Casimir inequalities for a spin-½ Heisenberg strip with three sites, three triangles and one square per cell

Each cell n ∈ ℤ has spins aₙ, bₙ and cₙ of length ½ (ħ = 1), and

H = Σₙ [aₙ·bₙ − aₙ·cₙ − cₙ·bₙ₊₁ + aₙ·bₙ₊₁ − bₙ·aₙ₊₁ − bₙ·cₙ₊₁ − cₙ·aₙ₊₂].

Bound the ground-state energy per cell, e, in exact rationals by adding angular momenta.

Bounds and percentage ranges are rounded outwards (lower ends down, upper ends up). The gap and percentages come from the printed bounds.

Averaged over n, let x = ⟨aₙ·bₙ⟩, y = ⟨aₙ·cₙ + cₙ·bₙ₊₁⟩/2, z = ⟨aₙ·bₙ₊₁⟩, u = ⟨bₙ·aₙ₊₁⟩ and v = ⟨bₙ·cₙ₊₁ + cₙ·aₙ₊₂⟩/2, so that e = x − 2y + z − u − 2v. A block here is two groups of spins, with one coupling inside each and one between them. The pairs in a group of total length A add up to [A(A + 1) − Σs(s + 1)]/2, and groups of lengths A ≥ B have a scalar product in [−B(A + 1), AB]. A block's lowest level, averaged over its images under the lattice's symmetries, is a linear inequality on the means, and a linear program combines these.

Single bonds give x ≥ −3/4, y ≤ 1/4, z ≥ −3/4, u ≤ 1/4 and v ≤ 1/4, so e ≥ −3/4 − 1/2 − 3/4 − 1/4 − 1/2 = −11/4 = −2.75.

Blocks of three spins:
- a₁·(b₁ + b₂) ≥ −½×(1 + 1), so x + z ≥ −1 (the last optimum had −3/2).
- With a₁ + b₂ of length 0 or 1, −2 c₁·(a₁ + b₂) + a₁·b₂ is at least 0 − 3/4 = −3/4 or −1 + 1/4 = −3/4, so −4y + z ≥ −3/4 (was −7/4).
- With a₂ + c₂ of length 0 or 1, −2 b₁·(a₂ + c₂) + a₂·c₂ is at least 0 − 3/4 = −3/4 or −1 + 1/4 = −3/4, so y − 2u − 2v ≥ −3/4.
Then e = (5/8)x + (3/8)(x + z) + (5/8)(−4y + z) + (1/2)(y − 2u − 2v) − v ≥ −15/32 − 3/8 − 15/32 − 3/8 − 1/4 = −31/16 = −1.9375. An optimal point is x = −3/4, y = 1/8, z = −1/4, u = 3/16, v = 1/4. Such blocks of four, five or six gain nothing in x, y, z, u and v alone.

Bring in the uncoupled p = ⟨aₙ·aₙ₊₁ + bₙ·bₙ₊₁⟩/2, which must cancel in the end:
- (a₁ + b₁ + b₂)² ≥ 3/4 (spin ½ or more) puts its three pairs' sum at or above (3/4 − 3×3/4)/2, so x + z + p ≥ −3/4.
- With a₁ + b₁ of length 0 or 1, −2 a₂·(a₁ + b₁) + a₁·b₁ is at least 0 − 3/4 = −3/4 or −1 + 1/4 = −3/4, so x − 2u − 2p ≥ −3/4.
Then e = (1/4)x + (1/2)(x + z + p) + (1/4)(x − 2u − 2p) + (1/2)(−4y + z) − (1/2)u − 2v ≥ −3/16 − 3/8 − 3/16 − 3/8 − 1/8 − 1/2 = −7/4 = −1.75. An optimal point is x = −3/4, y = 1/4, z = 1/4, u = 1/4, v = 1/4, p = −1/4.

All two-group blocks of up to six among nine consecutive spins (ordered a₁, b₁, c₁, a₂, …), with 16 unknowns, stay at −7/4. The uncoupled p was picked with hindsight, by trying subsets of the means in this program's certificate.

From above, take products of blocks in which two groups at full length are coupled to their least total spin. The projection theorem gives the moments, and a bond between blocks has their product. Periods of 1, 2 and 3 cells were searched.
- Single spins, repeated every two cells: point a₁, c₁, b₂ up and b₁, a₂, c₂ down. Then x = −1/4, y = 1/4, z = 1/4, u = 1/4 and v = 1/4, so e ≤ −5/4 = −1.25.
- Pairs: nothing lower was found.
- Up to four spins: nothing lower was found.

Numerically, weighted clusters of 13 spins certify e ≥ −1.436 (3 s for the best cluster tried), and a matrix-product state of bond dimension 32 certifies e ≤ −1.412 (1 s). The gap between the rational bounds −7/4 and −5/4 is 0.500, about 35% of |e| ≈ 1.412. By the numerical bounds, the rational lower bound's own error is 62 to 68% of that gap.

The matrix-product state has x = −0.513, y = 0.226, z = 0.188, u = 0.197, v = 0.219 and p = −0.214 (uncertified). Its excess over −7/4 is the sum of each inequality's slack times its multiplier:

inequality | slack | multiplier | product
x ≥ −3/4 | 0.237 | 1/4 | 0.059
x + z + p ≥ −3/4 | 0.211 | 1/2 | 0.106
x − 2u − 2p ≥ −3/4 | 0.271 | 1/4 | 0.068
−4y + z ≥ −3/4 | 0.034 | 1/2 | 0.017
u ≤ 1/4 | 0.053 | 1/2 | 0.027
v ≤ 1/4 | 0.031 | 2 | 0.062

These products, from the rounded means, add up to 0.339.

With coupling J on the y, u and v bonds, e = x + 2Jy + z + Ju + 2Jv. Leaving out the uncoupled pairs, the inequalities above give:

J | optimal x, y, z, u, v | e ≥
−4 to −8/5 | −3/4, 1/4, 1/4, 1/4, 1/4 | −1/2 + (5/4)J
−8/5 to 0 | −3/4, 1/8, −1/4, 3/16, 1/4 | −1 + (15/16)J